Moment hierarchy for a compass–Heisenberg-type model on an eight-coordinated cubic net, J = 0.5

Spins 1/2 with Pauli matrices σ = (X, Y, Z) sit on an infinite eight-coordinated cubic net. Its 3D cell has six sites (A1 to A6), and A2(−1,−1,−1) is A2 shifted by (−1,−1,−1) cells. Each cell's 24 bonds are equivalent, with K = 1: x-bonds A1–A2(−1,−1,−1), A1–A3(−1,−1,0), A1–A5, A1–A6, A2–A4(0,0,1), A3–A4(1,1,1), A4–A5(1,0,0), A4–A6; y-bonds A1–A2, A1–A6(−1,0,0), A2–A3, A2–A4(0,1,1), A2–A5(0,0,1), A3–A6, A4–A6(0,0,−1), A5–A6(0,1,0); z-bonds A1–A3(−1,−1,−1), A1–A5(0,−1,0), A2–A3(−1,0,0), A2–A5, A3–A4, A3–A6(0,1,0), A4–A5, A5–A6(−1,0,−1).
H = Σ K σᵞᵢσᵞⱼ + J Σ σᵢ·σⱼ counts each bond once, with J = 0.5. Here γ is the bond's own axis. Bound the ground-state energy per site, e.

Bounds and proved ranges are rounded outwards (lower ends down, upper ends up). Gaps and percentages come from the printed numbers.

Let k be the mean of ⟨σᵞσᵞ⟩ over the bonds and c that of ⟨σ·σ⟩ over the bonds. Then e = 4k + 2c. A symmetry that permutes the bonds' axes permutes X, Y and Z with them, by a rotation that includes time reversal if the permutation is odd. One bond is diagonal in Bell states, with levels −2.5, −0.5, 1.5, 1.5. Term by term, e ≥ −4 × 2.5 = −10.0000.

Any state bounds e from above. These repeat a unit along the given cell vectors, perhaps with commuting or disjoint gates on top, so that interval arithmetic can evaluate them on the infinite lattice.
optimized unit | repeated by | e ≤
six unentangled spins | (1,0,0) (0,1,0) (0,0,1) | −2.3722
six spins with 24 commuting gates exp(−iθSᶻSᶻ), one a bond, in local axes | (1,0,0) (0,1,0) (0,0,1) | −2.6509
one 16-site and one 2-site cluster | (1,1,2) (1,0,0) (0,1,−1) | −2.5359
one 12-site cluster joined by three 4-site gates | (1,1,2) (1,0,0) (0,1,0) | −2.6136

The matrix ⟨P†Q⟩ over any list of operators is positive semidefinite in every state. A ground state averaged over symmetries keeps its energy, so entries can be equated under translations and 24 point operations, and many vanish or coincide by spin symmetries and time reversal. Optimizing over the remaining entries, or moments, is a semidefinite program, whose dual certificate is verified in interval arithmetic. The list is centred on A1, with 1 included, and reach is the sum of an operator's sites' distances from the centre, in bonds. For example, with A1, A5, A2, A5(0,−1,0) as sites 0 to 3, the matrix's real part includes
P \ Q | X₀ | X₁ | X₂ | iZ₀Y₂ | iZ₀Y₃
X₀ | 1 | k | ⟨X₀X₂⟩ | k | ⟨Y₀Y₃⟩
X₁ | k | 1 | ⟨Y₀Y₃⟩ | 0 | 0
X₂ | ⟨X₀X₂⟩ | ⟨Y₀Y₃⟩ | 1 | −⟨Y₀Y₃⟩ | 0
iZ₀Y₂ | k | 0 | −⟨Y₀Y₃⟩ | 1 | ⟨Y₂Y₃⟩
iZ₀Y₃ | ⟨Y₀Y₃⟩ | 0 | 0 | ⟨Y₂Y₃⟩ | 1

rung | operators added (how many) | moments | e ≥ | relative gap to −2.6509 | uncertified k, c | seconds
1 | X, Y, Z to reach 1 (27); H's own bond strings to reach 1 (24) | 18 | −3.6225 | 37% | −0.47, −0.87 | <0.1
2 | X, Y, Z to reach 4 (717); H's own bond strings to reach 2 (36) | 735 | −3.6219 | 37% | −0.47, −0.87 | 4
3 | other Pauli strings on bonds to reach 2 (72) | 828 | −3.0679 | 16% | −0.40, −0.73 | 5
4 | other Pauli strings on bonds to reach 4 (600) | 4030 | −3.0612 | 15% | −0.40, −0.72 | 34

Starting from rung 3's −3.0679, each group of operators is either dropped or extended by one shell, and the extensions' gains were used to choose rung 4:
operators | e ≥ if dropped | next reach (how many) | moments | e ≥ if extended
X, Y, Z | −3.6225 | not run | – | –
H's own bond strings | −3.0679 | 3 (180) | 2096 | −3.0679
other Pauli strings on bonds | −3.6219 | 3 (360) | 2527 | −3.0618
Dropping X, Y, Z costs most, 0.5546 or 133% of that rung's gap. Of the extensions that were run, that of other Pauli strings on bonds gains most, 0.0061 or 1.5% of that rung's gap.

Rung 4 raises the −10.0000 found by hand to −3.0612, with a separate certificate that isn't printed. So −3.0612 ≤ e ≤ −2.6509, which is 0.2787 to 0.6890 below the unentangled state's −2.3722. Diagonalizing 12 sites with periods (1,1,0) (1,0,1) (0,1,1) gives an uncertified −2.8052. Minimizing and maximizing a mean under rung 3 and e ≤ −2.6509 bounds it too.
symmetry-averaged mean | rung 4, uncertified | best trial state | proved range
k | −0.403 | −0.370 | −0.437 to −0.257
c | −0.724 | −0.586 | −0.812 to −0.456

At other values of J, rung 3 and a state with commuting gates, its repeating unit and angles chosen afresh for each row, give these bounds, beside the rung's uncertified means:
J | e ≥ | e ≤ | relative gap | k | c
−0.1 | −1.5643 | −1.4284 | 9.5% | −0.43 | −0.34
0.1 | −1.9758 | −1.7607 | 12% | −0.43 | −0.61
0.3 | −2.4994 | −2.1914 | 14% | −0.42 | −0.69
0.7 | −3.6604 | −3.1259 | 17% | −0.39 | −0.75
0.9 | −4.2675 | −3.6110 | 18% | −0.38 | −0.77
1.3 | −5.5081 | −4.6070 | 20% | −0.36 | −0.78